Testing seven moments of three qubits

X, Y, Z are Pauli matrices. Does any state have these means?
  (a) ⟨X₁⟩ = 0.9, ⟨Z₂⟩ = −0.3, ⟨X₁Z₂⟩ = −0.3, ⟨Y₁Y₂⟩ = 0.1, ⟨Z₁X₂⟩ = 0, ⟨Z₁Z₃⟩ = −0.6, ⟨Z₁Z₂Z₃⟩ = 0.1
  (b) ⟨X₁⟩ = −0.2, ⟨Z₂⟩ = −0.6, ⟨X₁Z₂⟩ = −0.4, ⟨Y₁Y₂⟩ = 0.3, ⟨Z₁X₂⟩ = −0.4, ⟨Z₁Z₃⟩ = −1, ⟨Z₁Z₂Z₃⟩ = 0.8
  (c) ⟨X₁⟩ = 0.4, ⟨Z₂⟩ = 0.8, ⟨X₁Z₂⟩ = 0.4, ⟨Y₁Y₂⟩ = 0.4, ⟨Z₁X₂⟩ = 0.2, ⟨Z₁Z₃⟩ = −0.8, ⟨Z₁Z₂Z₃⟩ = −0.8
  (d) ⟨X₁⟩ = 0, ⟨Z₂⟩ = 0.6, ⟨X₁Z₂⟩ = −0.4, ⟨Y₁Y₂⟩ = 0.4, ⟨Z₁X₂⟩ = 0.2, ⟨Z₁Z₃⟩ = −0.3, ⟨Z₁Z₂Z₃⟩ = 0.5

(a) For A = x₁ + x₂·Z₁X₂ + x₃·iZ₁Y₂ + x₄·Y₁Y₂ + x₅·iY₂Z₃ with real x, every state has ⟨A†A⟩ = xᵀMx ≥ 0. Here Mᵢⱼ is the real part of ⟨Oᵢ†Oⱼ⟩, for the operators O in A:
  M₁₁ = 1; M₁₂ = ⟨Z₁X₂⟩; M₁₃ = 0; M₁₄ = ⟨Y₁Y₂⟩; M₁₅ = 0
  M₂₂ = 1; M₂₃ = −⟨Z₂⟩; M₂₄ = ⟨X₁Z₂⟩; M₂₅ = −⟨Z₁Z₂Z₃⟩
  M₃₃ = 1; M₃₄ = −⟨X₁⟩; M₃₅ = ⟨Z₁Z₃⟩
  M₄₄ = 1; M₄₅ = 0
  M₅₅ = 1
With the given numbers, M = [[1, 0, 0, 0.1, 0], [0, 1, 0.3, −0.3, −0.1], [0, 0.3, 1, −0.9, −0.6], [0.1, −0.3, −0.9, 1, 0], [0, −0.1, −0.6, 0, 1]]. No principal 2 × 2 minor is negative. Completing squares,
  10xᵀMx = (1/10)(10x₁ + x₄)² + (1/10)(−x₂ − 6x₃ + 10x₅)² + (1/160)(12x₂ + 32x₃ − 45x₄)² + (1/64)(24x₂ + x₄)² − (887/320)x₄².

The squared forms are independent, so a negative coefficient makes xᵀMx negative for some x, and no state has these means. For example, A = 2iZ₁Y₂ + 2Y₁Y₂ + iY₂Z₃ demands 9 − 8⟨X₁⟩ + 4⟨Z₁Z₃⟩ ≥ 0, but 9 − 8·0.9 + 4·(−0.6) = −0.6.

(b) With the given numbers, M = [[1, −0.4, 0, 0.3, 0], [−0.4, 1, 0.6, −0.4, −0.8], [0, 0.6, 1, 0.2, −1], [0.3, −0.4, 0.2, 1, 0], [0, −0.8, −1, 0, 1]]. Completing squares,
  10xᵀMx = (2/5)(−4x₂ − 5x₃ + 5x₅)² + (1/10)(10x₁ − 4x₂ + 3x₄)² + (2/25)(5x₂ − 5x₃ − 7x₄)² + (1/12950)(−40x₃ + 259x₄)² − (550/259)x₃².

No state has these means: A = Z₁X₂ + 2iZ₁Y₂ + 3iY₂Z₃ demands 14 − 4⟨Z₂⟩ − 6⟨Z₁Z₂Z₃⟩ + 12⟨Z₁Z₃⟩ ≥ 0, but 14 − 4·(−0.6) − 6·0.8 + 12·(−1) = −0.4.

(c) With the given numbers, M = [[1, 0.2, 0, 0.4, 0], [0.2, 1, −0.8, 0.4, 0.8], [0, −0.8, 1, −0.4, −0.8], [0.4, 0.4, −0.4, 1, 0], [0, 0.8, −0.8, 0, 1]]. Completing squares,
  5xᵀMx = (1/5)(5x₁ + x₂ + 2x₄)² + (1/5)(4x₂ − 4x₃ + 5x₅)² + (2/5)(2x₂ − x₃ + 2x₄)² + (1/35)(7x₃ − 6x₄)² + (11/7)x₄².

No square has a negative coefficient, which proves nothing by itself. But the means are those of |↑↑↑⟩ + |↑↑↓⟩ + |↑↓↑⟩ + |↑↓↓⟩ + 4|↓↑↑⟩ (with Z = 1 on ↑), of squared norm 20.

(d) With the given numbers, M = [[1, 0.2, 0, 0.4, 0], [0.2, 1, −0.6, −0.4, −0.5], [0, −0.6, 1, 0, −0.3], [0.4, −0.4, 0, 1, 0], [0, −0.5, −0.3, 0, 1]]. Completing squares,
  10xᵀMx = (2/5)(5x₁ + x₂ + 2x₄)² + (6/35)(−4x₂ + 7x₄)² + (1/10)(−6x₂ + 10x₃ − 3x₅)² + (2/1995)(57x₂ − 119x₅)² − (581/114)x₅².

No state has these means: A = 1 − 2Z₁X₂ − iZ₁Y₂ − Y₁Y₂ − iY₂Z₃ demands 8 − 4⟨Z₁X₂⟩ − 2⟨Y₁Y₂⟩ − 4⟨Z₂⟩ + 4⟨X₁Z₂⟩ − 4⟨Z₁Z₂Z₃⟩ − 2⟨X₁⟩ + 2⟨Z₁Z₃⟩ ≥ 0, but 8 − 4·0.2 − 2·0.4 − 4·0.6 + 4·(−0.4) − 4·0.5 + 2·(−0.3) = −0.2.